How a potential on C2 polarizes the rest of [CH₂CHCHOH]⁺

C₃H₅O⁺ is the planar all-trans zigzag CH₂–CH–CH–OH, numbered 1 to 4 in that order. Its chain bonds lie in the yz plane at ±30° to +y, with the even atoms towards +z, and all its angles are 120°, with the zigzag continued by the H on O4. It has C1–C2 = 1.36, C2–C3 = 1.41, C3–O4 = 1.27, C–H = 1.09 and O–H = 0.97 Å. Ĥ is the Coulomb Hamiltonian of 4 π electrons (26 more are frozen) in 4 orbitals: π₁² π₂² of Hartree–Fock (RHF) in cc-pVDZ, and the 2 virtual π combinations closest to the STO-3G space. Its rounded integrals define a finite-basis problem, not the continuum one. Energies are in Eh, with totals counted from E(RHF) = −191.107 Eh. The Fock levels are π₁ −0.845 (74% on O4), π₂ −0.615 (52% on C2), π₃ −0.107 (48% on C3) and π₄ 0.122 (44% on C2). Percentages are uncertified weights of orbitals on atoms and, below, of vectors in excitations i → a of the RHF determinant (only the largest are listed).

ψ is the lowest of 20 ¹A′ states (in Cs), with energy E₀. Let O_b be the number of π electrons on atom b, in Löwdin-orthogonalized projections of the valence STO-3G functions. Adding −εO_a to Ĥ, where a is C2, changes ⟨O_b⟩ by εR_b to first order. Bound R_b, first when b is C3. Bounds are rounded outwards. Widths are taken from the printed bounds; other table entries, intermediate steps and diagnostics use unrounded values.

As an exception, the self-response's ratio to the uncoupled one comes from the printed numbers. Its range is rounded outwards.

R_b = 2⟨f|K⁻¹|g⟩, where K = Ĥ − E₀, and f and g are the parts of O_aψ and O_bψ orthogonal to ψ. An untimed diagonalization, then verified, supplies ψ and the gap in K ⪰ Δ for each symmetry in which f has a part:
symmetry | states | lowest state | Δ | f consists of | ‖f‖ | ‖g‖ | ⟨f, g⟩
¹A′ | 19 | 88% π₂ → π₃ | 0.280 | 90% π₂ → π₄ and 5.0% π₁ → π₄ | 0.6271 | 0.5992 | −0.1218

For any x and y, with residuals r = f − Kx and s = g − Ky, J = ⟨f, y⟩ + ⟨x, s⟩ is off by ⟨r|K⁻¹|s⟩. As ‖2K⁻¹ − 1/Δ‖ ≤ 1/Δ, R_b lies in 2J + (⟨r, s⟩ ± ‖r‖‖s‖)/Δ (Barnsley–Robinson). With x = y = 0 this is (−0.1218 ± 0.6271×0.5992)/0.280 ≈ [−1.78, 0.91]. Taking x = f/ω, with f's mean excitation energy ω = 0.505, and y likewise, gives −0.4328 + (−0.009793 ± 0.1344×0.1720)/0.280 ≈ [−0.56, −0.38]. Later rows make J stationary in larger spaces: the span of O_cψ over all atoms c, or excitations of the determinant. Widths are relative to the uncertified R_b = −0.460.
x and y | dimension | ms | 2J | centre shift | ± | R_b | relative width | R_a
x = y = 0 | 0 | 0.5 | 0 | −0.435 | 1.342 | [−1.78, 0.91] | 585% | [0.00, 2.81]
x ∝ f, y ∝ g | 1 | 0.5 | −0.433 | −0.035 | 0.083 | [−0.56, −0.38] | 39% | [1.55, 1.69]
span of all O_cψ | 3 | 0.8 | −0.434 | −0.029 | 0.075 | [−0.54, −0.38] | 35% | [1.56, 1.69]
singles | 4 | 0.6 | −0.388 | −0.075 | 0.392 | [−0.86, −0.07] | 172% | [1.38, 2.02]
up to doubles | 14 | 0.5 | −0.462 | 0.005 | 0.093 | [−0.56, −0.36] | 43% | [1.58, 1.75]
up to triples | 18 | 0.6 | −0.45969 | −0.00251 | 0.00251 | [−0.4648, −0.4596] | 1.1% | [1.6153, 1.6168]

For all atoms, beside the uncertified sum over uncoupled RHF orbitals:
b | bonds from C2 | ⟨f, g⟩ | uncoupled | x ∝ f, y ∝ g | span of all O_cψ | up to triples | first of all the trial spaces to fix the sign
C2 | 0 | 0.3932 | 1.337 | [1.55, 1.69] | [1.56, 1.69] | [1.6153, 1.6168] | x ∝ f, y ∝ g
C1 | 1 | −0.2558 | −0.987 | [−1.17, −0.97] | [−1.13, −0.99] | [−1.0643, −1.0589] | x ∝ f, y ∝ g
C3 | 1 | −0.1218 | −0.303 | [−0.56, −0.38] | [−0.54, −0.38] | [−0.4648, −0.4596] | x ∝ f, y ∝ g
O4 | 2 | −0.0156 | −0.047 | [−0.17, −0.01] | [−0.16, −0.04] | [−0.0968, −0.0878] | x ∝ f, y ∝ g

Alternation of the sign with the number of bonds provably fails at O4. By the best bounds on R_a, the self-response is 1.20 to 1.21 times the uncoupled one.